Where are the electrons of W¹¹⁺?

The tungsten ion W¹¹⁺ has 63 electrons and a fixed nucleus, with H = Σᵢ(−½∇ᵢ² − 74/rᵢ) + W (continuum, nonrelativistic, atomic units), where W sums 1/rᵢⱼ over 1953 pairs. Let n count the electrons within R of the nucleus. Bound ⟨n⟩ in an exact ground state, of energy E, for R = 0.027, 0.096, 0.27, 0.53 and 1.3 bohr.

Bounds are rounded outwards (lower ones down, upper ones up). The gap and percentages come from the printed numbers.

The Hartree–Fock determinant [Kr] 4d¹⁰ 4f¹⁴ 5s² 5p ²P° gives E ≤ −15251. So for any number t, a lower bound L on H + tn gives, in the ground state, t⟨n⟩ ≥ L − E ≥ L + 15251. Smearing the 63 electrons to Gaussians of width s lowers their repulsion, and their difference from a screening charge (charges q shaped like exp(−r²/a²)) has a positive Coulomb energy. Dropping that square gives Onsager's inequality W ≥ Σᵢu(rᵢ) − D, with u(r) = maxₛ[Σq erf(r/√(a² + s²))/r − 1/(√(2π)s)] and D = ΣΣqq′/√(π(a² + a′²)). That leaves independent electrons, whose lowest levels we add up. At t = 0, (q, a) = (2, 0.021), (7.2, 0.064), (17.6, 0.17), (35.2, 0.47) gives D ≤ 5608.46 (the unrounded sum of self-energies near 76.0, 323, 727, 1052 and cross terms near 241, 232, 169, 787, 603, 1399). At a few radii, with one term for each Gaussian and the smeared electron's self-energy last, adding the terms as rounded:

r | best s | u(r) | screened charge 74 − ru
0.01 | 0.014 | 85 + 123 + 116 + 84 − 28 = 380 | 70.2
0.03 | 0.019 | 58 + 114 + 115 + 84 − 21 = 350 | 63.5
0.1 | 0.039 | 20.0 + 67.7 + 102.5 + 83.0 − 10.2 = 263.0 | 47.7
0.3 | 0.093 | 6.7 + 24.0 + 57.0 + 73.2 − 4.3 = 156.6 | 27.0
1 | 0.33 | 2.00 + 7.20 + 17.60 + 34.71 − 1.21 = 60.30 | 13.7
3 | 1.3 | 0.67 + 2.40 + 5.86 + 11.71 − 0.31 = 20.33 | 13.0

Lower bounds on the filled levels of −½∇² − 74/r + u are 1s² −2373.25, 2s² −400.64, 2p⁶ −385.81, 3s² −98.61, 3p⁶ −91.49, 3d¹⁰ −77.92, 4s² −26.51, 4p⁶ −23.44, 4d¹⁰ −17.74, 4f¹⁴ −10.11, 5s² −9.91, 5p −8.85, so E ≥ −9929.27 − 5608.46 ≥ −15538. That gap, 287 or 1.9% of the upper bound's size, gets divided by t, so t can't be small, while a large t distorts the atom.

The term tn is a barrier of radius R for t > 0, which bounds the count from below, and a well for t < 0, which bounds it from above. The screening is refitted each time. The table has the best t tried from a round series, and, if that gives information, a smaller and a larger one.

R | t | L | count
0.027 | 700 | −14241 | ≥ 1.4
0.027 | 1500 | −12971 | ≥ 1.5
0.027 | 3000 | −11395 | ≥ 1.2
0.027 | −500 | −16573 | ≤ 2.7
0.027 | −1000 | −17713 | ≤ 2.5
0.027 | −2000 | −20428 | ≤ 2.6
0.096 | 150 | −14122 | ≥ 7.5
0.096 | 300 | −12912 | ≥ 7.7
0.096 | 700 | −10965 | ≥ 6.1
0.096 | −100 | −16598 | ≤ 13.5
0.096 | −200 | −17771 | ≤ 12.6
0.096 | −500 | −22109 | ≤ 13.8
0.27 | 30 | −14717 | ≥ 17.8
0.27 | 70 | −13712 | ≥ 21.9
0.27 | 150 | −12227 | ≥ 20.1
0.27 | −30 | −16423 | ≤ 39.1
0.27 | −70 | −17757 | ≤ 35.8
0.27 | −150 | −20976 | ≤ 38.2
0.53 | 20 | −14686 | ≥ 28.2
0.53 | 50 | −13680 | ≥ 31.4
0.53 | 100 | −12219 | ≥ 30.3
0.53 | −20 | −16561 | ≤ 65.5 (no information)
0.53 | −50 | −18244 | ≤ 59.9
0.53 | −100 | −21276 | ≤ 60.3
1.3 | 15 | −14672 | ≥ 38.6
1.3 | 30 | −13961 | ≥ 43.0
1.3 | 70 | −12573 | ≥ 38.2
1.3 | −700 | −59628 | ≤ 63.4 (no information)

For the barrier of height 300 and radius 0.096, (q, a) = (2.2, 0.023), (5.6, 0.081), (21.1, 0.2), (33.5, 0.51) gives D ≤ 5076.30 and, per electron, the lower bounds 1s² −2120.96, 2s² −267.64, 2p⁶ −219.29, 3s² −75.11, 3d¹⁰ −70.10, 3p⁶ −65.14, 4s² −21.40, 4p⁶ −18.30, 4d¹⁰ −15.90, 4f¹⁴ −11.70, 5s² −8.52, 5p −7.53, so H + tn ≥ −7834.97 − 5076.30 ≥ −12912. Hence ⟨n⟩ ≥ (−12912 + 15251)/300 ≥ 7.7. Keeping the screening of t = 0 would give only 7.5.

For the well of depth 200 and radius 0.096, (q, a) = (2.3, 0.022), (12.2, 0.074), (15.9, 0.19), (31.9, 0.49) gives D ≤ 6100.97 and, per electron, the lower bounds 1s² −2539.36, 2p⁶ −527.93, 2s² −522.22, 3s² −106.55, 3d¹⁰ −99.60, 3p⁶ −98.51, 4s² −28.02, 4p⁶ −24.84, 4d¹⁰ −21.83, 5s² −10.08, 4f¹⁴ −9.04, 5p −8.99, so H + tn ≥ −11669.99 − 6100.97 ≥ −17771. Hence ⟨n⟩ ≤ (−17771 + 15251)/(−200) ≤ 12.6. Keeping the screening of t = 0 would give only 12.8.

Taking the best rows, and that the count lies between 0 and 63:

R | subshells with ⟨r⟩ < R | determinant's count | certified count | enclosed charge 74 − ⟨n⟩
0.027 | 1s | 2.0 | 1.5 to 2.5 | 71.5 to 72.5
0.096 | 1s 2s 2p | 10.0 | 7.7 to 12.6 | 61.4 to 66.3
0.27 | 1s 2s 2p 3s 3p 3d | 27.9 | 21.9 to 35.8 | 38.2 to 52.1
0.53 | 1s 2s 2p 3s 3p 3d 4s 4p 4d | 46.2 | 31.4 to 59.9 | 14.1 to 42.6
1.3 | 1s 2s 2p 3s 3p 3d 4s 4p 4d 4f 5s 5p | 62.0 | 43.0 to 63.0 | 11.0 to 31.0

The intervals span 50%, 49%, 50%, 62% and 32% of the determinant's counts. On average at most 20.0 electrons lie beyond 1.3 bohr.